Borromean windows of AABC and its parts, in exponential wells

Particles move in the three-dimensional continuum at zero total momentum, with H = Σkᵢpᵢ² + gΣxᵢⱼ v(rᵢⱼ), p = −i∇ and v(r) = −exp(−r). Here k = ħ²/2m is 1 for A, 1/4 for B and 1 for C, and x is 1.3 for AA, 1 for AB, 1.6 for AC and 0.8 for BC. Like particles are bosons. For AAB, AAC, ABC and AABC, numbered as written, bound the critical g above which H has negative spectrum. Which can be bound while none of their parts is?

Bounds are rounded outwards (lower ones down, upper ones up), which can only narrow a proved window. The table's ratios come from the printed bounds, and are also rounded outwards.

Counting nodes at zero energy shows that p² + gv first binds at g₀ ∈ [1.4457, 1.4458]. So a pair binds at g₀(kᵢ + kⱼ)/x, which is in [2.224, 2.225] for AA, [1.807, 1.808] for AB, [1.807, 1.808] for AC and [2.258, 2.260] for BC.
If the kinetic energy T is at least Σaᵢⱼpᵢⱼ², with each pᵢⱼ conjugate to rᵢⱼ, then H ≥ 0 for g ≤ g₀ min(a/x). The naive shares (kᵢ + kⱼ)/(number of bodies − 1) drop each pair's overall motion, and Hall and Post's (kᵢ + kⱼ)(mᵢ + mⱼ)/Σm do not. Better still, take a simplex with squared edges Dᵢⱼ, put (Dⱼₗ − Dᵢₗ)/2Dᵢⱼ of each spectator's pₗ into pᵢⱼ, match T whenever pᵢ = −pⱼ and the rest vanish, and tune D until a is nearly proportional to x. Shares and their equations are exact rationals, used unrounded, and decimals of a/x are rounded down. In the other direction, a trial state has negative energy above g = ⟨T⟩/⟨−Σxv⟩.

AAB. For AA and AB, the naive a/x = (10/13, 5/8) gives 0.903, and Hall and Post's (20/39, 25/24) gives only 0.741. Edges D₁₂ = 25 and D₁₃ = 18 give p₁₂ = (p₁ − p₂)/2 and p₁₃ = (p₁ − p₃)/2 − (7/36)p₂. Matching needs
a₁₂ + 0.9645 a₁₃ ≈ 2
(1/4) a₁₂ + 1.0934 a₁₃ ≈ 1.25
so T ≈ 1.151 p₁₂² + 0.8800 (p₁₃² + p₂₃²). Now a/x ≥ (0.8855, 0.8800), and nothing binds up to 1.272. A Gaussian with ⟨r²⟩ ≈ (18.6, 13.7) has ⟨T⟩ ≤ 0.4293 and ⟨Σxv⟩ ≤ −0.2221, so its energy is negative from g = 1.933.

AAC. For AA and AC, the naive a/x = (10/13, 5/8) gives 0.903, and Hall and Post's (40/39, 5/6) gives 1.204. Edges D₁₂ = 12 and D₁₃ = 11 give p₁₂ = (p₁ − p₂)/2 and p₁₃ = (p₁ − p₃)/2 − (1/22)p₂. Matching needs
a₁₂ + (72/121) a₁₃ = 2
(1/4) a₁₂ + (146/121) a₁₃ = 2
so T = (37/32) p₁₂² + (363/256) (p₁₃² + p₂₃²). Now a/x ≥ (0.8894, 0.8862), and nothing binds up to 1.281. A Gaussian with ⟨r²⟩ ≈ (16.0, 14.7) has ⟨T⟩ ≤ 0.5958 and ⟨Σxv⟩ ≤ −0.3072, so its energy is negative from g = 1.940.

ABC. For AB, AC and BC, the naive a/x = (5/8, 5/8, 25/32) gives 0.903, and Hall and Post's (25/24, 5/12, 1.302) gives only 0.602. Edges D₁₂ = 34, D₁₃ = 45 and D₂₃ = 38 give p₁₂ = (p₁ − p₂)/2 − (7/68)p₃, p₁₃ = (p₁ − p₃)/2 + (2/45)p₂ and p₂₃ = (p₂ − p₃)/2 + (11/76)p₁. Matching needs
a₁₂ + 0.2075 a₁₃ + 0.1262 a₂₃ ≈ 1.25
0.3635 a₁₂ + a₁₃ + 0.4157 a₂₃ ≈ 2
0.1577 a₁₂ + 0.2964 a₁₃ + a₂₃ ≈ 1.25
so T ≈ 0.8728 p₁₂² + 1.392 p₁₃² + 0.6998 p₂₃². Now a/x ≥ (0.8728, 0.8698, 0.8748), and nothing binds up to 1.257. A Gaussian with ⟨r²⟩ ≈ (13.3, 17.0, 14.6) has ⟨T⟩ ≤ 0.4401 and ⟨Σxv⟩ ≤ −0.2305, so its energy is negative from g = 1.910.

AABC. For AA, AB, AC and BC, the naive a/x = (20/39, 5/12, 5/12, 25/48) gives 0.602, and Hall and Post's (0.4395, 25/28, 5/14, 1.116) gives only 0.516. Edges D₁₂ = 77, D₁₃ = 57, D₁₄ = 75 and D₃₄ = 59 give p₁₂ = (p₁ − p₂)/2, p₁₃ = (p₁ − p₃)/2 − (10/57)p₂ − (8/57)p₄, p₁₄ = (p₁ − p₄)/2 − (1/75)p₂ + (1/75)p₃ and p₃₄ = (p₃ − p₄)/2 + (9/59)(p₁ + p₂). Matching needs
a₁₂ + 0.9124 a₁₃ + 0.5270 a₁₄ ≈ 2
(1/4) a₁₂ + 1.1053 a₁₃ + 0.2376 a₁₄ + 0.1207 a₃₄ ≈ 1.25
(1/4) a₁₂ + 0.4113 a₁₃ + 1.2368 a₁₄ + 0.4258 a₃₄ ≈ 2
0.2587 a₁₃ + 0.5270 a₁₄ + a₃₄ ≈ 1.25
so T ≈ 0.8509 p₁₂² + 0.6561 (p₁₃² + p₂₃²) + 1.044 (p₁₄² + p₂₄²) + 0.5298 p₃₄². Now a/x ≥ (0.6545, 0.6560, 0.6527, 0.6622), and nothing binds up to 0.943. A Gaussian with ⟨r²⟩ ≈ (17.2, 13.0, 16.7, 13.4) has ⟨T⟩ ≤ 0.7086 and ⟨Σxv⟩ ≤ −0.4937, so its energy is negative from g = 1.436.

Sums of correlated Gaussians (their number and time in brackets) give upper bounds. The last column is the critical g relative to the g at which one of the cluster's pairs first binds, so it is at most 1.
cluster | critical g ≥ | ≤, small basis | ≤, large basis | ratio
AAB | 1.272 | 1.539 (8, 0.2 s) | 1.528 (32, 1.7 s) | [0.703, 0.846]
AAC | 1.281 | 1.546 (8, 0.1 s) | 1.535 (32, 1.7 s) | [0.708, 0.850]
ABC | 1.257 | 1.539 (8, 0.1 s) | 1.512 (32, 1 s) | [0.695, 0.837]
AABC | 0.943 | 1.224 (10, 0.4 s) | 1.212 (48, 7.9 s) | [0.521, 0.671]
AAB is bound with no bound part for 1.528 < g ≤ 1.807. AAC is bound with no bound part for 1.535 < g ≤ 1.807. ABC is bound with no bound part for 1.512 < g ≤ 1.807. AABC is bound with no bound part for 1.212 < g ≤ 1.257.